Weighted clusters for the spin-1/2 J–Q model on the bilayer triangular lattice, J = (0.4, 1), Q = 2

Spins 1/2 sit on the infinite bilayer triangular lattice. Its 2D cell has two sites (A1, A2), and A1(1,0) is A1 shifted by (1,0) cells. Each cell's seven bonds form two symmetry classes:
class 1, J₁ = 0.4: A1–A1(1,0), A1–A1(0,1), A1–A1(1,−1), A2–A2(1,0), A2–A2(0,1), A2–A2(1,−1) (in a layer, making separate nets)
class 2, J₂ = 1: A1–A2 (rungs, making dimers)
H = Σ J Sᵢ·Sⱼ − Q Σ R counts each bond once, with Q = 2 and ħ = 1. Each cell has a term R on the rings A1–A1(0,1)–A2(0,1)–A2, A1–A1(1,−1)–A2(1,−1)–A2 and A1–A1(1,0)–A2(1,0)–A2. On a ring 1–2–3–4, R = Π₁₂Π₃₄ + Π₁₄Π₂₃, with the singlet projector Πᵢⱼ = 1/4 − Sᵢ·Sⱼ. Bound the ground-state energy per site, e.

Bounds are rounded outwards (lower ones down, upper ones up). Gaps and percentages come from the printed numbers.

Let c₁, c₂ be the means of ⟨S·S⟩ over each class and r that of ⟨R⟩ over the rings. Then e = 1.2 c₁ + 0.5 c₂ − 3r. One bond has S·S = −3/4, 1/4 at total spin 0, 1, with levels −0.3, 0.1 in class 1; −0.75, 0.25 in class 2. R lies between 0 and 3/2. Term by term, e ≥ −3 × 0.3 − (1/2) × 0.75 − (3/2) × 3 = −5.7750.

Any state bounds e from above. These repeat a unit along the given cell vectors, perhaps with commuting or disjoint gates on top, so that interval arithmetic can evaluate them on the infinite lattice.
optimized unit | repeated by | e ≤
four unentangled spins | (1,0) (1,−2) | −1.475 + 10⁻⁶
one 16-site cluster | (3,−2) (1,2) | −4.1702
one 16-site cluster joined by four 4-site gates | (2,0) (2,−4) | −4.1827

For Anderson's cluster bound, spread one cell's total couplings, 2.4 for c₁, 1 for c₂ and −6 for r, over the matching terms in a cluster, to make an operator W. Averaged over its symmetry copies, ⟨W⟩ = 2e in the ground state, so e ≥ λ/2 for its lowest eigenvalue λ. The weights can be tuned, and other terms added with weights that cancel over equivalent places, since neither changes that average. These are six of 42 clusters tried with tuned weights, each the best trade-off of bound and simplicity in its size range, except V, picked as a weaker contrast:
I, a class-1 bond with four of its ten neighbours: A1, A1(1,0), A1(0,1), A1(1,−1), A2, A2(1,0)
II, a square with four of its 16 neighbours: A1, A2, A2(1,0), A1(1,0), A1(0,1), A1(1,−1), A1(0,−1), A1(−1,1)
III, A1 with its seven neighbours and three further sites: A1, A1(−1,0), A1(0,−1), A1(−1,1), A1(1,0), A1(0,1), A1(1,−1), A2, A2(−1,0), A2(0,−1), A2(−1,1)
IV, A1 with its seven neighbours and four further sites: A1, A1(−1,0), A1(0,−1), A1(−1,1), A1(1,0), A1(0,1), A1(1,−1), A2, A2(0,−1), A2(−1,1), A2(0,1), A2(1,−1)
V, A1 with six of its seven neighbours and six further sites: A1, A1(1,0), A1(−1,0), A1(0,1), A1(0,−1), A1(1,−1), A1(−1,1), A2(1,0), A2(−1,0), A2(0,1), A2(0,−1), A2(1,−1), A2(−1,1)
VI, a class-2 bond with its twelve neighbours: A1, A2, A1(1,0), A1(−1,0), A1(0,1), A1(0,−1), A2(1,0), A2(−1,0), A2(0,1), A2(0,−1), A1(1,−1), A1(−1,1), A2(1,−1), A2(−1,1)

The table has certified lower bounds on e, with the number of free weights in brackets. The gap is from a row's best bound to the best trial state's energy, relative to 3.8077, that state's depth below the infinite-temperature energy −0.375.
cluster | sites | bonds by class | equal weights | tuned weights | added pair terms | added four-site terms | gap | seconds
I | 6 | 6+2 | −4.9535 | −4.3520 (2) | −4.3491 (3) | −4.3308 (4) | 3.9% | 0.1
II | 8 | 10+2 | −5.0549 | −4.2627 (6) | −4.2478 (12) | −4.2418 (57) | 1.6% | 0.3
III | 11 | 17+4 | −4.3674 | −4.2123 (13) | −4.2043 (29) | not run | 0.57% | 0.8
IV | 12 | 18+5 | −4.3114 | −4.2112 (7) | −4.2042 (16) | not run | 0.56% | 1
V | 13 | 18+6 | −4.3917 | −4.2940 (2) | −4.2903 (5) | −4.2829 (75) | 2.6% | 5
VI | 14 | 24+7 | −4.2680 | −4.2042 (3) | −4.2042 (4) | not run | 0.56% | 2
On IV, tuned weights close 78% of the gap from −4.3114 and added pair terms 5.4%. The 12 sites of IV beat the 13 of V by 0.0787.

Number the sites of III from 1 to 11. Each row's terms share its weight evenly.
for | terms | equal weight | mean in a ground state of that W | tuned weight
c₁ | 1–2 | 12/85 | −0.060 | −0.3
c₁ | 1–3, 1–4 | 24/85 | −0.096 | 0.83
c₁ | 1–5 | 12/85 | 0.001 | 1.69
c₁ | 1–6, 1–7 | 24/85 | −0.005 | 2.65
c₁ | 2–3, 2–4 | 24/85 | −0.097 | 0.15
c₁ | 3–7, 4–6 | 24/85 | −0.015 | 0.1
c₁ | 5–6, 5–7 | 24/85 | −0.500 | 0.15
c₁ | 8–9 | 12/85 | −0.060 | −1.08
c₁ | 8–10, 8–11 | 24/85 | −0.096 | −1.87
c₁ | 9–10, 9–11 | 24/85 | −0.097 | 0.08
c₂ | 1–8 | 0.25 | −0.718 | 7.75
c₂ | 2–9 | 0.25 | −0.718 | −2.83
c₂ | 3–10, 4–11 | 0.5 | −0.725 | −3.92
r | 2–1–8–9 | −1.2 | 1.254 | −2.57
r | 3–1–8–10, 4–1–8–11 | −2.4 | 1.299 | −3.67
r | 2–3–10–9, 2–4–11–9 | −2.4 | 1.299 | 0.24
Equal weights let c₁ be −0.500 on 5–6 but 0.001 on the equivalent 1–5. Tuning gives these two terms the weights 0.075 and 1.7, and both means become −0.041 in a mixture of the tuned W's lowest states. For total Sᶻ = 1/2, 3/2, 5/2, 7/2, 9/2, W's lowest levels are −8.4252, −8.4241, −8.4216, −8.2464, −8.0163, and no other sector goes below the least of them. With these rounded weights, interval Cholesky factorization proves W ≥ −8.4252, so e ≥ −4.2126. The table's −4.2123 comes from a separate certificate, with the weights tuned to seven decimals.

That optimum still tells apart operators that the lattice makes equivalent. Added terms equalize the set below, the best of up to four tried, using four of the 16 further free weights.
added terms | mean beforehand | weight
S·S on 2–6, 2–7 | 0.036 | −0.009
S·S on 3–4 | −0.022 | −0.017
S·S on 3–5, 4–5 | 0.052 | 0.006
S·S on 6–7 | 0.244 | 0.077
S·S on 10–11 | −0.022 | −0.057
The 16 earlier weights are now 0.151, 0.505, 1.634, 3.049, 0.129, 0.065, 0.166, −1.187, −2.163, 0.051, 7.843, −2.304, −4.539, −2.132, −4.064, 0.196. With this rounding, W ≥ −8.4089, so e ≥ −4.2045, a gain of 0.0081. The table's −4.2043 comes from a separate certificate, with all 29 free weights tuned to seven decimals.

The best lower bound is the table's entry for IV with added pair terms, whose certificate isn't printed. So −4.2042 ≤ e ≤ −4.1827, which is 2.7077 to 2.7292 below the unentangled state's −1.475. Diagonalizing 20 sites with periods (4,−2) (1,2) gives an uncertified −4.2012.
uncertified mean | optimum of cluster IV | best trial state | difference × coefficient in e
c₁ | −0.0386 | −0.0269 | 0.0140
c₂ | −0.7388 | −0.7420 | −0.0016
r | 1.2628 | 1.2598 | 0.0090
The last column adds up to 0.0214, which differs from cluster IV's gap of 0.0215 owing to rounding.

Retuning cluster IV, without added terms, at other values of Q gives these bounds, beside its uncertified means:
Q | e ≥ | c₁ | c₂ | r
0.5 | −1.3735 | −0.06 | −0.72 | 1.25
1 | −2.3163 | −0.05 | −0.73 | 1.26
1.5 | −3.2631 | −0.04 | −0.74 | 1.26
2.5 | −5.1600 | −0.04 | −0.74 | 1.27
3 | −6.1090 | −0.04 | −0.74 | 1.27
4 | −8.0076 | −0.04 | −0.74 | 1.27
Used as a trial state at another Q, the original ground state has energy e + (−1.5 r)(Q − 2), which can't be below that row's bound. Since e ≤ −4.1827, Q = 4 gives r ≤ (−8.0076 + 4.1827)/(−3) ≤ 1.275 and Q = 0.5 gives r ≥ (−1.3735 + 4.1827)/2.25 ≥ 1.248.